The monomer–dimer gas on the NiAs net with two types of bond

The infinite NiAs net has sites A, B, C and D in each cell (r₁,r₂,r₃). With a bare letter meaning cell 0, the bonds of type 1 are the translates of A–B, A–B(1,0,0), A–B(0,1,0), B–C, B–C(1,0,0) and B–C(0,1,0); those of type 2 are the translates of A–D(0,0,−1), A–D(1,0,−1), A–D(0,1,−1), C–D, C–D(−1,0,0) and C–D(0,−1,0). Dimers cover bonds, no two sharing a site, with activity 2z on type 1 and z on type 2, where z = 1/2. Bound the pressure p = lim (ln Z)/N per site.

Bounds are rounded outwards (lower ones down, upper ones up). Gaps and percentages come from the printed numbers.

By Heilmann–Lieb the matching polynomial's roots are real, with squares x ≤ 4×10 = 40, as a path continues along bonds of total weight at most 10. So p is the mean of g(x) = ½ ln(1 + (1/2)x), whose derivatives alternate in sign. By Godsil, ⟨xᵏ⟩ counts closed walks of length 2k on the tree of self-avoiding paths, each outward step weighted by its activity over z.

From A or C, the paths of 1, 2, … steps weigh 9, 75, 540, 4200, 29340, and the closed walks of 2, 4, … steps 9, 9² + 3×2×10 + 3×5 = 156, 9³ + 2×9×75 + 3×2×10² + 3×5² + 540 = 3294, then 76356 and 1868004.
From B, the paths of 1, 2, … steps weigh 12, 84, 660, 4560, 35760, and the closed walks of 2, 4, … steps 12, 12² + 6×2×7 = 228, 12³ + 2×12×84 + 6×2×7² + 660 = 4992, then 117648 and 2902416.
From D, the paths of 1, 2, … steps weigh 6, 48, 420, 2940, 22920, and the closed walks of 2, 4, … steps 6, 6² + 6×8 = 84, 6³ + 2×6×48 + 6×8² + 420 = 1596, then 35064 and 833592.
With twelve rings of 4 bonds per cell, of total weight 75, the mean first departs from that on the tree of all non-reversing paths at k = 4: 76506 − 8×75/4 = 76356.

For k = 0, 1, …, the moments mₖ = ⟨xᵏ⟩ begin 1, 9, 156, 3294, 76356, 1868004, 47331612, 1229259600. The means of (40 − x)xᵏ begin 31, 204, 2946, 55404, 1186236, 27388548.

A Gauss, Radau or Lobatto rule replaces the spectrum by a few weighted nodes with the same moments up to order K, fixing none, one or both ends of x's range as nodes. The others are the roots of a polynomial that is orthogonal under the weight which vanishes at those ends. The rule integrates a Hermite interpolant of g, whose remainder has one sign, so rules with a node at 0 give lower bounds and the others upper bounds.
K = 1: Lobatto gives (31/40) g(0) + (9/40) g(40), so p ≥ 0.342.
   Gauss gives g(9), so p ≤ 0.853.
K = 2: Radau gives (25/52) g(0) + (27/52) g(52/3), so p ≥ 0.588.
   Radau gives (961/1036) g(204/31) + (75/1036) g(40) ≈ 0.6755 + 0.1102, so p ≤ 0.786.
K = 3: Lobatto gives 0.4218 g(0) + 0.5527 g(491/34) + (177/6952) g(40) ≈ 0 + 0.58217 + 0.03876, so p ≥ 0.620.
   Gauss, from the roots of 5x² − 126x + 354, gives 0.6919 g((63 − √2199)/5) + 0.3081 g((63 + √2199)/5) ≈ 0.332 + 0.383, so p ≤ 0.715.
K = 4: Radau, from the roots of 59x² − 1926x + 11790, gives (122/393) g(0) + 0.4830 g(8.162) + 0.2066 g(24.48) ≈ 0 + 0.3926 + 0.2668, so p ≥ 0.659.
   Radau, from the roots of 1657x² − 37218x + 87450, gives 0.6406 g(2.666) + 0.3506 g(19.79) + 0.008784 g(40) ≈ 0.2713 + 0.4187 + 0.0134, so p ≤ 0.704.
K = 5: Lobatto, from the roots of 14575x² − 437622x + 2361378, gives 0.28443 g(0) + 0.47049 g(7.052) + 0.24204 g(22.97) + 0.0030374 g(40) ≈ 0 + 0.3552 + 0.3055 + 0.0046, so p ≥ 0.665.
   Gauss, from the roots of 61x³ − 2459x² + 23976x − 33114, gives 0.5119 g(1.648) + 0.34003 g(12.67) + 0.14804 g(25.99) ≈ 0.154 + 0.339 + 0.195, so p ≤ 0.688.
K = 6: Radau, from the roots of 55190x³ − 2639629x² + 35234406x − 112857450, gives 0.2280 g(0) + 0.4082 g(4.688) + 0.2524 g(16.18) + 0.1114 g(26.96) ≈ 0 + 0.2464 + 0.2785 + 0.1489, so p ≥ 0.673.
   Radau, from the roots of 4477630x³ − 168849233x² + 1498242942x − 1815817170, gives 0.4800 g(1.435) + 0.34330 g(11.324) + 0.17563 g(24.95) + 0.0010359 g(40) ≈ 0.130 + 0.326 + 0.228 + 0.002, so p ≤ 0.686.

Gaps are relative to the last row's midpoint, p ≈ 0.679, and K = 9 is skipped.
K | p ≥ | p ≤ | gap/p
6 | 0.673 | 0.686 | 1.9%
7 | 0.6751 | 0.6814 | 0.93%
8 | 0.6773 | 0.6807 | 0.50%
10 | 0.67834 | 0.67932 | 0.14%
11 | 0.67845 | 0.67899 | 0.080%
These rules and 11 exact moments took 4 s. The Mayer series begins 9/4 − 39/4 + 549/8 − 19089/32 ≈ −535.4, with growing terms. At K = 8, knowing only x ≤ 80 gives p ≤ 0.6810, and having no ceiling p ≤ 0.6814, which multiply the gap by 1.1 and 1.2.

The covered share of the sites is ρ = ⟨zx/(1 + zx)⟩. Its derivatives in x alternate too, and the rules without the top node are Padé approximants. These are the first few.
ρ ≤ 9z/(1 + 9z) ≤ 0.8182
ρ ≥ 27z/(3 + 52z) ≥ 0.4655
ρ ≤ (45z + 354z²)/(5 + 126z + 354z²) ≤ 0.7093
ρ ≥ (531z + 8130z²)/(59 + 1926z + 11790z²) ≥ 0.5789
ρ ≤ (549z + 12615z² + 33114z³)/(61 + 2459z + 23976z² + 33114z³) ≤ 0.6625
K = 11 gives 0.6314 ≤ ρ ≤ 0.6347. The Bethe approximation, which ignores rings, gives p ≈ 0.67807, and that lies 0.056% of p below the lower bound.